Using the spin of an open shell in a 2-RDM bound: 7 electrons in 6 orbitals of the radical [CH2]B=O with its C–B bond stretched to 1.70 Å

The radical CH₂BO (SMILES [CH2]B=O), with its C–B bond stretched from 1.49 to 1.70 Å. It lies in the yz plane. Bond lengths in Å: B–O 1.20. We keep 7 electrons in 6 localized ROHF/cc-pVDZ orbitals of the doublet, and freeze the other 14. Filled in the mean field: 1 = sp(O), 2 = πy(B–O), 3 = σ(C–B). Half filled: 4 = px(C). Empty: 5 = σ*(C–B), 6 = πy*(B–O).

H = Σ h_pq E_pq + ½ Σ (pq|rs)(E_pq E_rs − δ_qr E_ps), where E_pq = a_p†a_q + b_p†b_q, and a and b annihilate up and down electrons. Our bounds are for this finite model, defined by these rounded integrals, with h_pq = h_qp, (pq|rs) = (qp|rs) = (rs|pq) and all others zero. All energies are in millihartree.
h11 = −3405, h22 = −3078, h33 = −2731, h44 = −2040, h55 = −1983, h66 = −2377, h13 = 14, h15 = 80, h26 = 328, h35 = 59
(11|11) = 873, (11|22) = 624, (11|33) = 224, (11|44) = 176, (11|55) = 238, (11|66) = 430, (22|22) = 636, (22|33) = 274, (22|44) = 203, (22|55) = 288, (22|66) = 472, (33|33) = 621, (33|44) = 453, (33|55) = 581, (33|66) = 384, (44|44) = 520, (44|55) = 454, (44|66) = 262, (55|55) = 586, (55|66) = 392, (66|66) = 484
(12|12) = 59, (13|13) = 1, (14|14) = 2, (15|15) = 5, (16|16) = 33, (23|23) = 5, (24|24) = 1, (25|25) = 5, (26|26) = 117, (34|34) = 45, (35|35) = 137, (36|36) = 30, (45|45) = 24, (46|46) = 2, (56|56) = 32
(11|13) = −1, (11|15) = −45, (11|26) = −187, (11|35) = −39, (22|13) = −3, (22|15) = −29, (22|26) = −134, (22|35) = −54, (33|13) = 7, (33|15) = 9, (33|26) = 61, (33|35) = 32, (44|13) = 7, (44|15) = 9, (44|26) = 30, (44|35) = 101, (55|13) = 6, (55|15) = 7, (55|26) = 59, (55|35) = 35, (66|13) = −3, (66|15) = −12, (66|26) = −5, (66|35) = −77
(12|16) = −40, (12|23) = −2, (12|25) = −3, (12|36) = 1, (12|56) = 4, (13|26) = −1, (13|35) = 6, (14|34) = 1, (14|45) = 1, (15|26) = 15, (15|35) = 6, (16|23) = −2, (16|25) = 5, (16|36) = −9, (16|56) = 6, (23|25) = −4, (23|36) = 11, (23|56) = −12, (25|36) = −11, (25|56) = 11, (26|35) = −17, (34|45) = 23, (36|56) = −29

How cheaply can we narrow the window on the energy E of the lowest doublet, and how much comes from its spin alone? The variational 2-RDM (two-electron reduced density matrix) lower bound, or bootstrap, is a semidefinite program. Its unknowns are the one- and two-body moments (expectation values), and it minimizes ⟨H⟩ under conditions that the true state meets. The moments that it finds, the minimizer, need not be those of any state. They can be taken real, and averaged over spin rotations and the changes of orbitals' signs that leave H unchanged. For an open shell, averaging over rotations makes the program smaller but the bound weaker. We start with the sum rules ⟨N⟩ = 7, ⟨E_pq N⟩ = 7⟨E_pq⟩ and ⟨S²⟩ = ¾, and with ⟨O†O⟩ ≥ 0 for every O that removes two electrons (the P condition), adds two (Q) or moves one (G). Our plan from the start is to take the state with Sz = S in place of the average over rotations. In the first step we compare that with some cheap conditions, and then we set a target for the gap. At each later step we try further conditions, going on to larger ones, up to a limit, if none gains much. We shortlist them by their results, and from that list keep the cheapest that meets the target, or else the cheapest that gains at least half as much as the best.

For orbital 1, say, α1 = a1†a1, β1 = b1†b1, α1′ = 1 − α1, n1 = E11, m1 = 2 − n1, q1 = n1 − 1, S1 is its spin, and z1, s1 and d1 project on zero, single and double occupation. A configuration lists the number of electrons in each orbital. The upper bound comes from a trial state, here the lowest doublet eigenvector, at −12393.105. Its main configurations, with their weights rounded down, are 222100 97.4%, 202102 1.3%, 220120 0.72%, 221110 0.17%, 212101 0.15%, 211111 0.07%. Numbers are computed in floating point unless they are called proved. Proved bounds are rounded outwards. Unproved energies and gains can be off by 1 in their last digit, as we round them so that they add up. Working uses the printed numbers, an expectation value given without working uses the unrounded moments, and a 0 may be a small number rounded.

Step 1. P, Q and G give −12396.073, which leaves a gap of 2.968. We show a few of the moments, rounded, in units of 10⁻⁴. We mostly pick ones that differ a lot from the trial state's, or that a test below depends on.
moment | meaning | trial state | minimizer
m3n5 | holes in σ(C–B) times electrons in σ*(C–B) | 321 | 401
m3n6 | holes in σ(C–B) times electrons in πy*(B–O) | 26 | 135
S1·S3 | spin correlation of sp(O) and σ(C–B) | −1 | 0
S3·S4 | spin correlation of σ(C–B) and px(C) | −10 | 14
S4·S5 | spin correlation of px(C) and σ*(C–B) | −8 | 12
S4·S6 | spin correlation of px(C) and πy*(B–O) | −2 | −27
E53 | an electron from σ(C–B) to σ*(C–B) | 36 | 15
Against the trial state, the minimizer changes the terms of H that move no electrons by +3.70. Among the others, it saves most on moving an electron from σ(C–B) to σ*(C–B) (−1.78), then a pair from σ(C–B) to πy*(B–O) (−1.44), then a pair from σ(C–B) to σ*(C–B) (−1.43).

In this step we search separately for inequalities that involve the total spin, and reserve up to two numbered tests for them, even if other kinds of test promise more. To find the other numbered tests, we scan thousands of simple inequalities and equations at the minimizer, and pick a few that it breaks, favouring short ones with a large estimated gain.

(1) While σ(C–B) holds one electron, the other orbitals have spin 0 or 1, to make ½ in all. Then S3·S = ½(S² + S3² − (S − S3)²) is ¾ or −¼. So S3·S ≤ ¾ s3.
⟨S3·S⟩ = ⟨¾ s3 + S1·S3 + S2·S3 + S3·S4 + S3·S5 + S3·S6⟩ = ¾(2) + 0 + (−5) + 14 + 0 + 1 = 11.5
⟨¾ s3 − S3·S⟩ = ¾(2) − 11.5 = −10, which is impossible. The trial state gives 12. Mixing in 10/22 ≈ 45% of the trial state would repair it, so alone it can close at most that much of the gap.

(2) Let T = S3 + S5, the spin of σ(C–B) and σ*(C–B), and R = S − T. They must couple to spin ½, so T·S = ½(S² + T² − R²) is 0 if T² = 0, and otherwise has these ranges: T² = ¾, −¼ to ¾; T² = 2, −½ to 1. So T² − T·S ≥ 0.
⟨T·R⟩ = ⟨S1·S3 + S2·S3 + S3·S4 + S3·S6 + S1·S5 + S2·S5 + S4·S5 + S5·S6⟩ = 0 + (−5) + 14 + 1 + (−3) + 1 + 12 + 0 = 20
With T·S = T² + T·R, ⟨T² − T·S⟩ = ⟨−T·R⟩ = −20, which is impossible. The trial state gives 31. So alone it can close at most 20/51 ≈ 39% of the gap.

Erdahl's T2 condition is ⟨O†O + OO†⟩ ≥ 0 for any sum O of products of a creator followed by two annihilators. The three-body terms cancel.
(3) This tests the amplitude for moving an electron from σ(C–B) to σ*(C–B) with the T2 operators u = E43a5, v = E43a3 and w = E45a5, writing (u,v) for ⟨u†v + vu†⟩.
(u,u) = ⟨½ m3 + ½ n5 + ½ m3q4 − ½ m3n5 − ½ q4n5 − 2 S3·S4⟩ = ½(205) + ½(201) + ½(−2) − ½(401) − ½(−4) − 2(14) = −24.5, which is already impossible
(v,v) = ⟨½ − ½ m3 − ½ q4 + z3 + ½ m3q4⟩ = 5000 − ½(205) − ½(6) + 101 + ½(−2) = 4994.5
(w,w) = ⟨½ + ½ q4 − ½ n5 + d5 − ½ q4n5⟩ = 5000 + ½(6) − ½(201) + 100 − ½(−4) = 5004.5
(u,v) = ⟨−½ E53m3 − ½ E53q4 − ½ E43E54⟩ = −½(0) − ½(−14) − ½(−847) = 430.5
(u,w) = ⟨½ E53n5 + ½ E43E54⟩ = ½(−3) + ½(−847) = −425
(v,w) = ⟨½ E53²⟩ = ½(−1812) = −906
For O = 14u − v + w, (O,O) = 196(−24.5) + 4994.5 + 5004.5 − 28(430.5) + 28(−425) − 2(−906) = −16945, which is impossible. The trial state gives 2507.

T1 is like T2, but for products of three annihilators. Braces limit O to some orbitals. Three sets in braces give the orbitals for each of O's three factors. Doublet or quartet limits O to that spin.
A condition's cost is its number of Lagrange multipliers: one for an equation or inequality, and r(r + 1)/2 for each spin block with r rows, which makes 2034 for P, Q and G. Its least eigenvalue is that of its matrix at the current minimizer, in the moments' units, with a row for each distinct product of operators. Its gain is the rise in the bound when we add it and solve again.
Instead of averaging over rotations, we can take the member |ψ⟩ of the multiplet with Sz = S. Its up and down moments are then separate unknowns, the sum rules say that N↑ − 4, N↓ − 3 and S₊ = Σ a_p†b_p annihilate it, and each block has one change in Sz instead of one spin.
To search for good orbitals for a type of condition, we estimate the gains of many choices, solve with up to three of the most promising, and list the best. Other candidates may just take the orbitals of a numbered test. In all we solve with 14 conditions, and list 10.
condition | cost | least eigenvalue | gain
(2) alone | 1 | – | 0.040
(1) alone | 1 | – | 0.033
(1) for every choice of orbitals | 6 | – | 0.067
(3) with any coefficients | 6 | −86 | 0.378
(2) for every choice of orbitals | 15 | – | 0.045
(3) for every choice of orbitals | 120 | – | 0.581
T1 on {3,4,5,6} | 220 | −57 | 1.441
T2 on {3,4,5} | 423 | −71 | 1.182
quartet T2 on {1,2,3,5,6}†{2,5,6}{3,5,6} | 465 | −28 | 0.993
P, Q and G for Sz = S | 5772 | – | 1.535
Taking Sz = S gains most in this table, but we put a low cap on the others' cost. Adding all of T1 instead would gain 2.556 at a cost of 2695. As planned, we take Sz = S from now on, and the gap falls to 1.433. We set a target of 0.15.

Step 2. The unit is now 10⁻⁵.
moment | meaning | trial state | minimizer
m2m3 | holes in πy(B–O) times holes in σ(C–B) | 128 | 870
q4n6 | excess electrons in px(C) times electrons in πy*(B–O) | 0 | 296
α4 − β4 | spin density of px(C) | 99756 | 99650
α6 − β6 | spin density of πy*(B–O) | −18 | 62
E52E63 | electrons from πy(B–O) to σ*(C–B) and from σ(C–B) to πy*(B–O) | 2740 | 4526

The negative eigenvalues of the whole T1 matrix, over spin orbitals, add up to −2934 in those units, with most weight on products of the orbitals 356 (23%), 236 (9%), 244 (7%) and 256 (7%). Those of T2 add up to −14920, led by 2†35 (9%), 6†26 (5%), 5†26 (5%) and 3†35 (5%).

(4) X = α4 + β4 − α6 takes integer values, so X(X − 1) ≥ 0.
⟨½X(X − 1)⟩ = ⟨α6 + α4β4 − α4α6 − β4α6⟩ = 1670 + 38 − 1619 − 192 = −103, which is impossible. The trial state gives 0.

(5) An orbital that is empty or doubly occupied acts as a spin ½ (Anderson's pseudospin), which adding a pair flips. W = ¼[(n4 − 1)(n6 − 1) + (E46² + E64²)] is a product of the pseudospins of px(C) and πy*(B–O). It is ¼ or −¾ if neither is singly occupied, and otherwise 0. So W ≤ ¼(1 − s4).
⟨¼(1 − s4) − W⟩ = ⟨¼ α6 + ¼ β6 + ½ α4β4 − ¼ α4α6 − ¼ β4α6 − ¼ α4β6 − ¼ β4β6 − a6†b6†b4a4⟩ = ¼(1670) + ¼(1608) + ½(38) − ¼(1619) − ¼(192) − ¼(1605) − ¼(157) − 2 ≈ −57, which is impossible. The trial state gives 0.

(6) In a doublet, the spins of σ(C–B) and σ*(C–B) are correlated equally along every axis, since 3 S3z S5z − S3·S5 has spin 2, which can't couple ½ to ½.
⟨3 S3z S5z − S3·S5⟩ = ⟨−½ α3′α5 + ½ β3′α5 + ½ α3′β5 + a3†b5†b3a5 − ½ β3′β5⟩ = −½(885) + ½(956) + ½(827) + (−33) − ½(854) = −11, which is impossible.

T2′ extends T2 by letting each of its two squares add its own single annihilators, on any of the same orbitals, to O. We can ask that a few orbitals have a positive reduced density matrix, with only the electron numbers and spins that the other orbitals can complete. Its higher moments are new unknowns, shared with any other condition on those orbitals. Spin-resolved P, Q and G count only the part of O|ψ⟩ whose spin equals its Sz = M ≥ 0. With O′ = [S₊, O] and O″ = [S₊, O′], its squared norm is ⟨O†O⟩ − ⟨O′†O′⟩/(2M + 2) + ⟨O″†O″⟩/(2(2M + 2)(2M + 3)). The quadrupole sum rules say that all two-body operators of spin 2 have zero expectation in a doublet.
We solve with 18 conditions, and list 12. From a long list like this one we also drop some at random, but never the best of all.
condition | cost | least eigenvalue | gain
(5) alone | 1 | – | 0.027
(4) alone | 1 | – | 0.029
(4) for every choice of orbitals | 30 | – | 0.029
(5) for every choice of orbitals | 30 | – | 0.027
quadrupole sum rules | 120 | – | 0.033
density matrix of {3,5,6} | 218 | – | 0.636
T2′ on {2,6}†{5}{3,5} | 278 | −183 | 0.289
T2 on {2,3,6}†{5}{2,3,5} | 504 | −201 | 0.398
T1 on {3,6}{2,3,5}{2,5,6} | 526 | −166 | 0.743
spin-resolved P | 786 | −20 | 0.012
spin-resolved Q | 786 | −9.8 | 0.025
spin-resolved G | 3294 | −106 | 0.141
We keep the density matrix of {3,5,6}, and the gap falls to 0.797.

Step 3. The unit is now 10⁻⁴.
moment | meaning | trial state | minimizer
m2m3 | holes in πy(B–O) times holes in σ(C–B) | 13 | 58
m3n6 | holes in σ(C–B) times electrons in πy*(B–O) | 26 | 76
α4 − β4 | spin density of px(C) | 9976 | 9965
α6 − β6 | spin density of πy*(B–O) | −2 | 5
E52E63 | electrons from πy(B–O) to σ*(C–B) and from σ(C–B) to πy*(B–O) | 274 | 387

The negative eigenvalues of T1 add up to −179, led by 356 (13%), 234 (8%), 256 (8%) and 456 (7%). Those of T2 add up to −974, led by 6†24 (5%), 6†26 (5%), 2†35 (4%) and 3†35 (4%).

(7) This tests the amplitude for moving two electrons from πy(B–O) and σ*(C–B) to σ(C–B) and πy*(B–O) with the T1 operators u = b3a5b6, v = b3b5a6 and w = b2a5b5.
(u,u) = ⟨β3α5β6 + β3′α5′β6′⟩ = ⟨β3′ − β3′α5 − β3′β6 + α5β6⟩ = 101 − 93 − 26 + 22 = 4
(v,v) = ⟨β3β5α6 + β3′β5′α6′⟩ = ⟨β3′ − β3′β5 − β3′α6 + β5α6⟩ = 101 − 82 − 25 + 10 = 4
(w,w) = ⟨β2α5β5 + β2′α5′β5′⟩ = ⟨β2′ − β2′α5 − β2′β5 + α5β5⟩ = 153 − 20 − 6 + 78 = 205
(u,v) = ⟨−a5†b6†b5a6⟩ = −3
(u,w) = ⟨b3†b6†b5b2⟩ = 40
(v,w) = ⟨−a6†b3†b2a5⟩ = −38
For O = 3u − 3v − w, (O,O) = 9(4) + 9(4) + 205 − 18(−3) − 6(40) + 6(−38) = −137, which is impossible. The trial state gives 146. So alone it can close at most 137/283 ≈ 48% of the gap.

We solve with 17 conditions, and list 12.
condition | cost | least eigenvalue | gain
(7) alone | 1 | – | 0.060
density matrix of {4,6} | 26 | – | 0.008
T1 on {5}{2,3}{5,6} | 78 | −7.4 | 0.112
T1 on {2,4,6} | 92 | −11 | 0.031
T2 on {4,6} | 116 | −1.9 | 0.008
quadrupole sum rules | 120 | – | 0.024
T1 on {5,6}{5,6}{2,3,5} | 162 | −7.7 | 0.200
T2 on {2,6}†{6}{1,3,5} | 384 | −9.1 | 0.150
T1 on {3,6}{2,3,5}{2,5,6} | 526 | −8.3 | 0.210
spin-resolved Q | 786 | −1.0 | 0.015
spin-resolved P | 786 | −0.88 | 0.029
spin-resolved G | 3294 | −7.0 | 0.084
The last addition has raised the gain of spin-resolved P from 0.012 to 0.029. We keep T1 on {5}{2,3}{5,6}, and the gap falls to 0.685.

Step 4. The unit is now 10⁻⁵.
moment | meaning | trial state | minimizer
m2m3 | holes in πy(B–O) times holes in σ(C–B) | 128 | 454
m2n5 | holes in πy(B–O) times electrons in σ*(C–B) | 151 | 363
α4 − β4 | spin density of px(C) | 99756 | 99635
α6 − β6 | spin density of πy*(B–O) | −18 | 45
E51E62 | electrons from sp(O) to σ*(C–B) and from πy(B–O) to πy*(B–O) | −2645 | −3986
Against the trial state, the minimizer changes the terms of H that move no electrons by +0.94. Among the others, it saves most on moving two electrons from sp(O) and πy(B–O) to σ*(C–B) and πy*(B–O) (−0.36), then a pair from σ(C–B) to πy*(B–O) (−0.33), then two electrons from πy(B–O) and σ(C–B) to σ*(C–B) and πy*(B–O) (−0.32).

The negative eigenvalues of T1 add up to −1181, led by 356 (12%), 256 (9%), 235 (8%) and 266 (8%). Those of T2 add up to −6372, led by 6†26 (6%), 3†26 (5%), 2†35 (5%) and 2†26 (4%).

(8) In a doublet, the spins of πy(B–O) and px(C) are correlated equally along every axis, since 3 S2z S4z − S2·S4 has spin 2, which can't couple ½ to ½.
⟨3 S2z S4z − S2·S4⟩ = ⟨−½ α2′α4 + ½ β2′α4 + ½ α2′β4 + a2†b4†b2a4 − ½ β2′β4⟩ = −½(1448) + ½(1450) + ½(51) + 13 − ½(129) = −25, which is impossible.

(9) This tests the amplitude for moving two electrons from πy(B–O) and σ*(C–B) to σ(C–B) and πy*(B–O) with the T1 operators u = a2b5a6, v = b2a5a6, w = a2a5b6 and x = a3a6b6.
(u,u) = ⟨α2β5α6 + α2′β5′α6′⟩ = ⟨α2′ − α2′β5 − α2′α6 + β5α6⟩ = 39
(v,v) = ⟨β2α5α6 + β2′α5′α6′⟩ = ⟨β2′ − β2′α5 − β2′α6 + α5α6⟩ = 66
(w,w) = ⟨α2α5β6 + α2′α5′β6′⟩ = ⟨α2′ − α2′α5 − α2′β6 + α5β6⟩ = 146
(x,x) = ⟨α3α6β6 + α3′α6′β6′⟩ = ⟨α3′ − α3′α6 − α3′β6 + α6β6⟩ = 2090
(u,v) = ⟨−a2†b5†b2a5⟩ = 10
(u,w) = ⟨−a5†b6†b5a6⟩ = −31
(u,x) = ⟨−a3†b6†b5a2⟩ = −356
(v,w) = ⟨−a2†b6†b2a6⟩ = −80
(v,x) = ⟨a3†b6†b2a5⟩ = 92
(w,x) = ⟨a3†a6†a5a2⟩ = 264
For O = 5u − 3v − 2w + x, (O,O) = 25(39) + 9(66) + 4(146) + 2090 − 30(10) − 20(−31) + 10(−356) + 12(−80) − 6(92) − 4(264) = −1565, which is impossible. The trial state gives 213.

We solve with 24 conditions, and list 12.
condition | cost | least eigenvalue | gain
T1 on {6}{2,3}{5,6} | 78 | −43 | 0.051
T2 on {1,2} | 116 | 33 | 0.000
quadrupole sum rules | 120 | – | 0.026
T2 on {3,6}†{2}{1,3,6} | 384 | −51 | 0.035
T1 on {3,6}{2,3,5}{2,5,6} | 526 | −54 | 0.115
T1 on {1,2,3,6} | 620 | −54 | 0.179
spin-resolved P | 786 | −5.7 | 0.008
spin-resolved Q | 786 | −12 | 0.010
T1 on {2,3,6}{2,3,5,6}{2,4,5,6} | 2180 | −67 | 0.214
T1 on {1,2,3,5,6} | 2660 | −92 | 0.497
spin-resolved G | 3294 | −50 | 0.039
T2′ on {2,3,5,6}†{2,5,6}{2,5,6} | 3348 | −94 | 0.128
We keep T1 on {1,2,3,5,6}, and the gap falls to 0.188.

Step 5.
moment | meaning | trial state | minimizer
m3n6 | holes in σ(C–B) times electrons in πy*(B–O) | 259 | 437
n5n6 | electrons in σ*(C–B) times electrons in πy*(B–O) | 153 | 340
α4 − β4 | spin density of px(C) | 99756 | 99709
α6 − β6 | spin density of πy*(B–O) | −18 | 3
E53 | an electron from σ(C–B) to σ*(C–B) | 359 | 348

The negative eigenvalues of T1 add up to −370, led by 456 (24%), 234 (18%), 466 (11%) and 345 (4%). Those of T2 add up to −2538, led by 6†26 (6%), 2†46 (4%), 6†24 (4%) and 2†26 (4%).

(10) In a doublet, the spins of πy(B–O) and πy*(B–O) are correlated equally along every axis, since S2·S6 − 3 S2z S6z has spin 2, which can't couple ½ to ½.
⟨S2·S6 − 3 S2z S6z⟩ = ⟨½ α2′α6 − ½ β2′α6 − ½ α2′β6 − a2†b6†b2a6 + ½ β2′β6⟩ = ½(1472) − ½(1397) − ½(1391) − 86 + ½(1476) = −6, which is impossible.

We solve with 11 conditions, and list 8.
condition | cost | least eigenvalue | gain
T2 on {1,4} | 116 | −1.2 | 0.000
quadrupole sum rules | 120 | – | 0.050
spin-resolved Q | 786 | −5.6 | 0.004
spin-resolved P | 786 | −0.45 | 0.000
T1 on {2,3,6}{2,3,5,6}{2,4,5,6} | 2180 | −46 | 0.027
T2′ on {2,3,5,6}†{4}{2,5,6} | 2318 | −43 | 0.019
T2 on {2,3,5,6}†{4}{2,3,5,6} | 2624 | −56 | 0.044
spin-resolved G | 3294 | −24 | 0.013
The last addition has raised the gain of the quadrupole sum rules from 0.026 to 0.050. We keep the quadrupole sum rules, and the gap falls to 0.138.

That meets the target. All three spin-resolved conditions and the quadrupole sum rules, in place of our additions, would leave 1.257. Leaving out each addition in turn would lose 0.022, 0.000, 0.521 and 0.050. So T1 on {5}{2,3}{5,6}, the costliest that the target can spare, could now be dropped, which would save 78 and leave a gap of 0.138. For comparison, P, Q and G for Sz = S would leave 0.141 with all of T1 at a cost of 8610, or 0.001 with all of T2′ at a cost of 109632.

For the conditions that we kept, the Lagrange multipliers write H as a constant plus terms with nonnegative expectation values (a sum-of-squares certificate, too long to print). Rounding them and the trial state, checking in exact arithmetic and rounding the result outwards proves −12393.244 ≤ E ≤ −12393.104.
Evaluating the certificate in the trial state shows where the remaining gap is, rounded so as to add up: 0.002 in P, 0.026 in Q, 0.045 in G, 0.021 in the density matrix of {3,5,6} and 0.044 in T1 on {1,2,3,5,6}. The other conditions have under 0.001 each.